Random springs in a harmonic body-centred cubic lattice: the zero-point energy

Atoms of mass 1 on an infinite body-centred cubic lattice move in three dimensions. A spring along the unit vector d costs ½K(d·(x_i − x_j))², with K = 4 to first neighbours (4 springs per atom) and K = 1 to second neighbours (3 springs per atom). Independently, with probability 3/4, each spring has its stiffness multiplied by 1/4.
Bound the quantum ground-state energy per atom, e, with ħ = 1.

Bounds and ranges, including those in percent, are rounded outwards (lower ends down, upper ends up). Gaps and other percentages come from the printed bounds.

Let ξ = 1 or 1/4 be the factor on a spring's stiffness, so that ξ_k = ⟨ξᵏ⟩ = 7/16, 19/64, 67/256, 259/1024. With D the force-constant matrix in mass-weighted coordinates, e = ½ tr √D per atom. This is 5.1174 to 5.1186 if every ξ = 1, and 2.5587 to 2.5593 if every ξ = 1/4. It is jointly concave in the ξ's and, as a trace norm, jointly convex in their square roots. By Jensen's inequality, the uniform crystal with ξ = 7/16 gives e ≤ 3.386, and that with ξ = 25/64 = ⟨√ξ⟩² gives e ≥ 3.198. The latter is also the energy of two pure domains, up to rounding.

At most μ₀ = 3 modes per atom can have ω > 0. The moments μ_k = tr Dᵏ per atom are sums over closed walks on the springs. Staying on one has the weight K(1/m_i + 1/m_j), and stepping to another at the same atom ±K/m times the cosine of their angle. Using one spring j times brings a factor ξ_j:
μ₁ = 38ξ₁ = 133/8
μ₂ = 268ξ₂ + (1042/3)ξ₁² = 56081/384
μ₃ = 2072ξ₃ + 7076ξ₁ξ₂ + (19520/9)ξ₁³ = 3785369/2304
μ₄ = 16432ξ₄ + (216352/3)ξ₁ξ₃ + (913330/27)ξ₂² + (2485060/27)ξ₁²ξ₂ + (239104/27)ξ₁⁴ ≈ 20949.51

Now 2e sums ω over the modes, and μ_k sums ω²ᵏ. By Hölder's inequality, e ≤ ½√(μ₀μ₁) ≤ 3.532 and e ≥ ½√(μ₁³/μ₂) ≥ 2.804. Polynomials that are nonnegative for ω ≥ 0 and have no odd power beyond ω, summed over the modes, do better:
(ω − 1.5)²(ω − 3.5)²(ω² + 10ω + 30.25) = ω⁶ − 34.25ω⁴ + 576.4375ω² − 1312.5ω + 833.765625 ≥ 0, so 2625e ≤ 833.765625μ₀ + 576.4375μ₁ − 34.25μ₂ + μ₃, or e ≤ 3.325.
ω(ω − 2)²(ω − 4)²(11ω³ + 132ω² + 556ω + 864) = 11ω⁸ − 456ω⁶ + 6576ω⁴ − 47360ω² + 55296ω ≥ 0, so 110592e ≥ 47360μ₁ − 6576μ₂ + 456μ₃ − 11μ₄, or e ≥ 3.126.

Such polynomials with n double roots need the moments up to μ_2n, and the best roots are Gauss nodes. The moments are exact, from an expansion in the fluctuations of ξ with the listed number of terms.
n | μ_2n/μ_(2n−1) | terms | e ≥ | e ≤ | gap/upper bound | seconds from n − 1 to n
2 | 12.8 | 6012 | 3.155 | 3.318 | 4.9% | 0.02
3 | 14.3 | 161076 | 3.234 | 3.293 | 1.8% | 0.5
In all, 3.234 ≤ e ≤ 3.293.

The random mixture lies 1.0% to 3.0% above two pure domains. At other probabilities, with n = 3 or the domains for the lower bound:
probability | μ₁ | μ₂ | e ≥ | e ≤ | excess over domains
0.1 | 35.15 | 540.06 | 4.873 | 4.907 | 0.2% to 1.0%
0.25 | 30.875 | 434.48 | 4.525 | 4.567 | 1.0% to 2.0%
0.5 | 23.75 | 26693/96 | 3.906 | 3.958 | 1.7% to 3.2%
0.9 | 12.35 | 78.562 | 2.814 (domains) | 2.865 | at most 1.8%